Building Bazley's bound for ¹A₁, ³B₂ and ¹B₂ in He₃H⁵⁺ (60° rhombus, R = 1.25 bohr)

Two electrons move in the continuum around fixed nuclei: He(1), He(2), He(3) and H go round a rhombus of side R, whose angle at He(1) is 60°, where R = 1.25. In atomic units Ĥ = h₁ + h₂ + 1/r₁₂, with h = −∇²/2 − 2/r_He(1) − 2/r_He(2) − 2/r_He(3) − 1/r_H. Energies omit the nuclear repulsion, 3·2/1.25 + 2·4/1.25 + 4/2.165 ≈ 13.048. The point group is C2v, with He(1) at (0, 1.08, −0.09), He(2) at (0, 0, 0.54), He(3) at (0, −1.08, −0.09) and H at (0, 0, −0.71). In each of the sectors ¹A₁ (totally symmetric), ³B₂ (transforming like y) and ¹B₂, the levels are E₀ ≤ E₁ ≤ …, with each multiplet counted once. Which configurations carry the lower bound on E₀?

Bounds are rounded outwards (lower ones down, upper ones up). Gaps and percentages come from the printed numbers.

The states of h below −2.06 are counted by the eigenvalues above 1 of its Birman–Schwinger kernel. Expanding that in 1540 Sturmians, with a bound on the rest, shows that eigenvalue number 13 is at most 0.947, so there are only 12: 6×a₁ + 3×b₂ + 2×b₁ + a₂. Gaussian orbitals |i⟩ approximate those, and 2×b₁ + 4×a₁ + 3×b₂ + a₂ more, marked °, allow for correlation. Bounds on their residuals prove h ≥ Σ eᵢ|i⟩⟨i| − 2.06(1 − P), where P projects on all 22. These are the main ones used below, with their radius about the centre of charge, their mean inverse distance from each kind of centre (which shows where they sit) and their e:

orbital | √⟨r²⟩ | ⟨1/r_He(1)⟩ | ⟨1/r_He(2)⟩ | ⟨1/r_H⟩ | e
1a₁ | 0.890 | 1.00 | 1.69 | 1.01 | −6.373
1b₂ | 1.22 | 1.37 | 0.85 | 0.82 | −5.147
2a₁ | 1.17 | 0.96 | 1.51 | 0.97 | −4.479
3a₁ | 1.36 | 1.01 | 0.77 | 1.24 | −3.679
4a₁ | 1.9 | 0.59 | 0.70 | 0.62 | −2.752
2b₂ | 1.8 | 0.68 | 0.72 | 0.64 | −2.634
3b₂ | 2.4 | 0.58 | 0.50 | 0.49 | −2.261
7a₁° | 1.8 | 0.91 | 0.79 | 0.95 | −1.641
8a₁° | 1.9 | 0.84 | 0.82 | 0.73 | −1.234
6b₂° | 2.2 | 0.90 | 0.69 | 0.65 | −0.848

Without repulsion a configuration has its bare energy, the sum of its e. A state with an electron outside P is only known to lie above −6.373 − 2.06 = −8.433, a ceiling on every bound from these orbitals. Bazley's projection restores part of the repulsion: by Cauchy–Schwarz, 1/r₁₂ is at least the operator that is (Q r₁₂ Q)⁻¹ on a set Q of configurations and 0 elsewhere, so that replacement lowers every level. A bound is set either by an eigenvalue of the matrix inside Q or by something left outside. Q starts from the lowest configuration. Each later step adds the lowest one outside if that holds the bound down, and otherwise the one that gains most at that step. The first few give a certificate: with their bare energies D on a diagonal and a rounded matrix M ≥ Q r₁₂ Q, completing squares in D + M⁻¹ − x leaves as many negative ones as there are eigenvalues below x. That is done with the exact M⁻¹ and shown rounded, without terms under 0.0005, and rounding M and x can leave it a little below the table's row for the same configurations. The conclusions use each table's last row, and not these short certificates.

¹A₁ has 10·11/2 (a₁⊗a₁) + 6·7/2 (b₂⊗b₂) + 4·5/2 (b₁⊗b₁) + 2·3/2 (a₂⊗a₂) = 89 configurations. From above, 256 correlated Gaussians give −11.6836, which leaves 1.0624 to recover from bare (1a₁)².

added to Q | its bare energy | bound set by | E₀ ≥ | recovered
(1a₁)² | −6.373 − 6.373 = −12.746 | Q's matrix | −11.860 | 83.4%
(1b₂)² | −5.147 − 5.147 = −10.294 | Q's matrix | −11.835 | 85.7%
1a₁ 4a₁ | −6.373 − 2.752 = −9.125 | Q's matrix | −11.818 | 87.3%
(2a₁)² | −4.479 − 4.479 = −8.958 | Q's matrix | −11.804 | 88.7%
1a₁ 2a₁ | −6.373 − 4.479 = −10.852 | Q's matrix | −11.793 | 89.7%
1a₁ 8a₁° | −6.373 − 1.234 = −7.607 | Q's matrix | −11.785 | 90.5%
1a₁ 3a₁ | −6.373 − 3.679 = −10.052 | Q's matrix | −11.779 | 91.0%
all 89 |  | Q's matrix | −11.730 | 95.6%

For the first three, with x = −11.82:

rows of M | rows of M⁻¹, to four decimals | diagonal of D + M⁻¹ − x
1.130  −0.257  −0.218 | 0.9412  0.1580  0.1052 | 0.0152
−0.257  1.534  −0.005 | 0.1580  0.6784  0.0193 | 2.2044
−0.218  −0.005  1.957 | 0.1052  0.0193  0.5228 | 3.2178

The quadratic form is about 3.218(v₃ + 0.033v₁ + 0.006v₂)² + 2.204(v₂ + 0.071v₁)² + 0.0005v₁². Outside Q nothing is below 1a₁ 2a₁ at −10.852, so E₀ ≥ −11.82, against the table's −11.818.

³B₂ has 10·6 (a₁⊗b₂) + 4·2 (b₁⊗a₂) = 68 configurations. From above, 256 correlated Gaussians give −10.8525, which leaves 0.6675 to recover from bare 1a₁ 1b₂.

added to Q | its bare energy | bound set by | E₀ ≥ | recovered
1a₁ 1b₂ | −6.373 − 5.147 = −11.520 | Q's matrix | −10.917 | 90.3%
1b₂ 3a₁ | −5.147 − 3.679 = −8.826 | Q's matrix | −10.900 | 92.9%
1b₂ 2a₁ | −5.147 − 4.479 = −9.626 | Q's matrix | −10.893 | 93.9%
1a₁ 3b₂ | −6.373 − 2.261 = −8.634 | Q's matrix | −10.888 | 94.7%
1a₁ 6b₂° | −6.373 − 0.848 = −7.221 | Q's matrix | −10.883 | 95.4%
1b₂ 7a₁° | −5.147 − 1.641 = −6.788 | Q's matrix | −10.880 | 95.9%
1b₂ 4a₁ | −5.147 − 2.752 = −7.899 | Q's matrix | −10.877 | 96.3%
all 68 |  | Q's matrix | −10.861 | 98.7%

For the first three, with x = −10.894:

rows of M | rows of M⁻¹, to four decimals | diagonal of D + M⁻¹ − x
1.658  −0.326  −0.245 | 0.6341  0.1003  0.0760 | 0.0081
−0.326  1.897  0.217 | 0.1003  0.5506  −0.0540 | 2.6186
−0.245  0.217  1.757 | 0.0760  −0.0540  0.5864 | 1.8544

The quadratic form is about 2.619(v₂ + 0.038v₁ − 0.021v₃)² + 1.853(v₃ + 0.042v₁)² + 0.0010v₁². Outside Q nothing is below 1a₁ 2b₂ at −9.007, so E₀ ≥ −10.894, against the table's −10.893.

¹B₂ has 10·6 (a₁⊗b₂) + 4·2 (b₁⊗a₂) = 68 configurations. From above, 256 correlated Gaussians give −10.4766, which leaves 1.0434 to recover from bare 1a₁ 1b₂.

added to Q | its bare energy | bound set by | E₀ ≥ | recovered
1a₁ 1b₂ | −6.373 − 5.147 = −11.520 | Q's matrix | −10.645 | 83.9%
1a₁ 3b₂ | −6.373 − 2.261 = −8.634 | Q's matrix | −10.626 | 85.7%
1a₁ 6b₂° | −6.373 − 0.848 = −7.221 | Q's matrix | −10.607 | 87.5%
1b₂ 2a₁ | −5.147 − 4.479 = −9.626 | Q's matrix | −10.596 | 88.6%
1b₂ 4a₁ | −5.147 − 2.752 = −7.899 | Q's matrix | −10.585 | 89.6%
1b₂ 3a₁ | −5.147 − 3.679 = −8.826 | Q's matrix | −10.574 | 90.7%
1b₂ 8a₁° | −5.147 − 1.234 = −6.381 | Q's matrix | −10.565 | 91.5%
all 68 |  | Q's matrix | −10.528 | 95.1%

For the first three, with x = −10.609:

rows of M | rows of M⁻¹, to four decimals | diagonal of D + M⁻¹ − x
1.143  −0.265  −0.171 | 0.9223  0.1300  0.1156 | 0.0113
−0.265  2.430  −0.619 | 0.1300  0.4640  0.1502 | 2.4390
−0.171  −0.619  2.060 | 0.1156  0.1502  0.5402 | 3.9282

The quadratic form is about 3.928(v₃ + 0.029v₁ + 0.038v₂)² + 2.433(v₂ + 0.052v₁)² + 0.0015v₁². Outside Q nothing is below 1b₂ 2a₁ at −9.626, so E₀ ≥ −10.609, against the table's −10.607.

Taking out of the full Q every configuration with an orbital of one symmetry lowers the bounds by:

orbitals | ¹A₁ | ³B₂ | ¹B₂
a₁ | 1.016 (to bare (1a₁)²) | 0.659 (to bare 1a₁ 1b₂) | 0.992 (to bare 1a₁ 1b₂)
b₂ | 0.035 | 0.659 (to bare 1a₁ 1b₂) | 0.992 (to bare 1a₁ 1b₂)
b₁ | 0.012 | 0.002 | 0.008
a₂ | 0.001 | 0.002 | 0.008

The full bounds took 20 s. In the vector that attains each (uncertified), the slack comes from the projected repulsion and from replacing h by e. Those two parts reach from the unrounded bound up to that vector's own true energy, and so need not add up to the gap to the Gaussians' upper bound. That gap is also given relative to the ionization energy (the ion's ground energy, from a separate trial function, less this level's upper bound: −6.372 + 11.683 = 5.311 for ¹A₁, −6.372 + 10.852 = 4.480 for ³B₂, −6.372 + 10.476 = 4.104 for ¹B₂).

sector | leading weights | true − projected repulsion | ⟨h₁ + h₂⟩ − bare | gap
¹A₁ | (1a₁)² 0.977, 1a₁ 2a₁ 0.0084, (1b₂)² 0.0073 | 1.0076 − 0.9547 = 0.0529 | 0.0021 | 0.0464 (0.87%)
³B₂ | 1a₁ 1b₂ 0.993, 1b₂ 2a₁ 0.0025, 1b₂ 3a₁ 0.0021 | 0.6491 − 0.6424 = 0.0067 | 0.0022 | 0.0085 (0.19%)
¹B₂ | 1a₁ 1b₂ 0.981, 1b₂ 2a₁ 0.0077, 1a₁ 3b₂ 0.0041 | 0.9980 − 0.9409 = 0.0571 | 0.0035 | 0.0514 (1.3%)